An image state outside a dielectric in a parallel magnetic field

The image charge is 0.5, and its plane lies β = 3 behind the wall, so v = 0.125/(z + 3). In atomic units H = −½ d²/dz² + V on the continuum z > 0, with a hard wall at 0 and V = −v + 0.000002z², for B = 0.002 and an orbit centred on the wall. Enclose E, the lowest level.

Bounds are rounded outwards (lower ones down, upper ones up), and coefficients so as to lower each tangent and raise the parabola. Gaps and percentages come from the printed numbers.

Near 0, v ≈ 1/24 − (1/72)z, and far out v ≈ 0.125/z − 0.375/z². Since V ≥ −0.125/z, the Coulomb level with no nodes, n = 1, gives E ≥ −0.125²/(2·1²) = −1/128. V is convex in 1/z, so it lies above its tangent at z = 12, −0.000803 − 0.08692/z. Hence E ≥ −0.000803 − 0.08692²/(2·1²) ≥ −0.004581. V is concave in z², so it lies below the parabola −0.00813 + 0.000008797z² that touches at z = 19. Its frequency is ω = √0.000017594, so E ≤ −0.00813 + 1.5ω ≤ −0.00183.

The positive function ψ = z (z + 14)^(1.316) exp(−0.129z) has
  Hψ/ψ = V − 0.0083205 + 0.035/z + 0.263764/(z + 14) − 0.207928/(z + 14)².
Interval arithmetic shows that this exceeds −0.00366 everywhere, so by Barta's theorem E does too.
Some values, each from the unrounded v:
z | z·v | V | tangent | parabola | Hψ/ψ
0.5 | 0.0179 | −0.0357 | −0.175 | −0.00813 | 0.0432
2 | 0.0500 | −0.0250 | −0.0443 | −0.00809 | −1.39e-4
4 | 0.0714 | −0.0178 | −0.0225 | −0.00799 | −0.00338
8 | 0.0909 | −0.0112 | −0.0117 | −0.00757 | −0.00362
10 | 0.0962 | −0.00942 | −0.00950 | −0.00725 | −0.00361
20 | 0.109 | −0.00463 | −0.00515 | −0.00461 | −0.00363
40 | 0.116 | 2.93e-4 | −0.00298 | 0.00595 | −0.00234
80 | 0.120 | 0.0113 | −0.00189 | 0.0482 | 0.00619

Temple's E ≥ ⟨H⟩ − variance/(ρ − ⟨H⟩) needs a floor ρ under all but one level. The tangent at z = 25, with n = 2, gives 0.003271 − 0.1622²/(2·2²) ≥ −0.000018. That is used as ρ. The trial φ = z (1 + 0.13z)exp(−0.13z) has Hφ = z (0.02535 − 0.0010985z)exp(−0.13z) + Vφ, so ⟨H⟩ ≈ 0.003621 − 0.007779 + 0.000685 = −0.003473, the first term being kinetic, with variance 2.13e-7. Subtracting 2.13e-7/0.00346 gives E ≥ −0.003535.

Lehmann's and Ritz's bounds from z (1 + αz)exp(−αz), with a geometric sequence of α chosen afresh in each row. The moments (uncertified) are Ritz's, and the variance is that of the mixture with the highest Temple bound. Gaps are relative to the last ⟨v⟩.
functions | first α | ratio | ⟨z⟩ | ⟨v⟩ | variance | lower | upper | gap/⟨v⟩ | seconds, given the α
1 | 0.13 | – | 16.5 | 0.00778 | 2.1e-7 | −0.003535 | −0.003472 | 0.0081 | 0.01
2 | 0.064 | 2 | 16.3 | 0.00781 | 2.0e-7 | −0.003536 | −0.003476 | 0.0077 | 0.01
3 | 0.15 | 1.2 | 16.4 | 0.00780 | 1.8e-8 | −0.0034835 | −0.0034788 | 6.0e-4 | 0.02
5 | 0.08 | 1.3 | 16.3 | 0.00781 | 4.1e-9 | −0.0034814 | −0.0034801 | 1.7e-4 | 0.02
8 | 0.1 | 1.2 | 16.3 | 0.00781 | 1.1e-10 | −0.003480191 | −0.003480160 | 4.0e-6 | 0.03
12 | 0.09 | 1.2 | 16.3 | 0.00781 | 5.8e-13 | −0.00348016146 | −0.00348016128 | 2.3e-8 | 0.05

So −0.00348016146 ≤ E ≤ −0.00348016128. Half of the variance comes from z < 2.9 with one function, and from z < 47 with 12. Relative to ⟨v⟩, the earlier lower bounds fall short of the best upper one by 55% (Coulomb), 14% (tangent) and 2.3% (Barta).

Varying B:
B | tangent | parabola | lower | upper
0.0007 | −0.00483 | −0.00254 | −0.0041405 | −0.0041404
0.0014 | −0.004721 | −0.00222 | −0.0038408 | −0.0038406
0.002 | −0.004581 | −0.00183 | −0.0034802 | −0.0034801
0.0028 | −0.004329 | −0.00121 | −0.0028968 | −0.0028965
0.0056 | −0.00308 | 0.00148 | −0.0003167 | −0.0003163